Free energy of the spin-½ XY antiferromagnet in a field on the Lieb lattice at T = 2

The infinite Lieb lattice has sites A, B and C in each cell (x,y). The bonds are A–B, A–B(−1,0), A–C, A–C(0,−1) and their translates, where a bare letter means cell 0. Each site has Pauli matrices X, Y, Z, and H is the sum of XᵢXⱼ + YᵢYⱼ over bonds and −2 Zᵢ over sites. Bound f = −T ln tr e^(−H/T) per site.

Bounds are rounded outwards (lower ones down, upper ones up). Gaps and their scale Δ come from the printed numbers, and Δ is rounded up.

Cover the lattice with copies of a tile of N sites. The product of their Gibbs states gives Nf ≤ −T ln tr e^(−H_tile/T) + ⟨cut bonds⟩ (Gibbs–Bogoliubov). For a lower bound, put bonds related by H's symmetries in one class, and divide each coupling in the tile by the share of its class that the tiles keep. H is then the mean of that tiling's symmetric images, and as f is concave in H, Nf is at least the scaled tile's free energy.

The tile 1 = A, 2 = B, 3 = C has these levels, with Sᶻ = ΣZᵢ/2.
Sᶻ = ±1/2: on ↑↑↓, ↑↓↑, ↓↑↑, [0, 0, 2; 0, 0, 2; 2, 2, 0] gives −2√2, 0, 2√2
Sᶻ = ±3/2: 0
These are without the field, which adds −4 Sᶻ.
The trace is e^(3) + e^(2.414) + e^(1) + e^(0.414) + e^(−0.41) + … ≈ 36.666, and the cut bonds average zero, so f ≤ −2.4012. Scaling 1–2, 1–3 by 2 makes the trace e^(3.828) + e^(3) + e^(1.83) + e^(1) + e^(−1) + … ≈ 75.618, so f ≥ −2.8838.

These are the bounds from the most compact tiles found, with times that leave out that search.
N | bonds kept | f ≥ | f ≤ | time
3 | 2 of 4 | −2.8838 | −2.4012 | 0.01 s
6 | 5 of 8 | −2.7550 | −2.4413 | 0.02 s
9 | 8 of 12 | −2.7229 | −2.4546 | 0.07 s
12 | 12 of 16 | −2.6708 | −2.4817 | 3 s

Now order the sites by y, then x, then letter. Give each a shield, a few earlier sites, and let h be its bonds to earlier sites plus its field. By strong subadditivity, f is at least the mean over sites of ⟨h⟩ − T[S(site and shield) − S(shield)]. Each term alone is at least −T ln λmax(R), where R is e^(−h/T) traced over the site.
A has the earlier neighbours B(−1,0), C(0,−1), and R has eigenvalues 3.086, 4.052, 4.863, 5.829. Its shield then grows by C(1,−1), C(−1,0), C(2,−1).
B has the earlier neighbour A, and R has eigenvalues 3.528, 3.914. Its shield then grows by C(1,−1), C(2,−1), C(3,−1), C(−1,0).
C has the earlier neighbour A, and R has eigenvalues 3.528, 3.914. Its shield then grows by C(−1,0), C(−2,0), B, C(1,−1).
So −(2/3) ln(5.829 × 3.914 × 3.914) gives f ≥ −3.00. The Markov entropy decomposition instead minimizes that mean over density matrices that agree wherever their images under H's symmetries overlap, with shields grown to k sites. Its gap to the best tiling's f ≤ −2.4817 is given relative to Δ = 1.21, the most that the best lower bound lets f lie below −T ln 2.
k | unknown averages | f ≥ | gap/Δ | time
1 | 9 | −2.6622 | 15% | 0.2 s
2 | 21 | −2.6132 | 11% | 0.2 s
3 | 83 | −2.5983 | 9.6% | 0.3 s
4 | 336 | −2.5916 | 9.1% | 1 s
5 | 992 | −2.5911 | 9.0% | 7 s

These are some uncertified averages in the density matrices that attain those bounds, with a dash where none of them holds the sites.
average | k = 1 | k = 2 | k = 5
⟨XX⟩ on A, B | −0.343 | −0.309 | −0.282
⟨Z⟩ on A | 0.455 | 0.460 | 0.477
⟨Z⟩ on B | 0.578 | 0.609 | 0.613
⟨XX⟩ on B(−1,0), C(0,−1) | 0.374 | 0.189 | 0.114
⟨XX⟩ on A, C(1,−1) | – | −0.279 | −0.054
⟨XX⟩ on C, C(−1,0) | – | 0.133 | 0.036

For comparison, the high-temperature series −T ln 2 − (10/3)T⁻¹ + (70/9)T⁻³ is no bound. It is set beside the bounds on f here.
T | k = 3 ≥ | tiles ≤ | series
8 | −5.950 | −5.909 | −5.947
4 | −3.519 | −3.446 | −3.484
2 | −2.599 | −2.481 | −2.081
1 | −2.349 | −2.178 | 3.751
1/2 | −2.314 | −2.088 | 55.209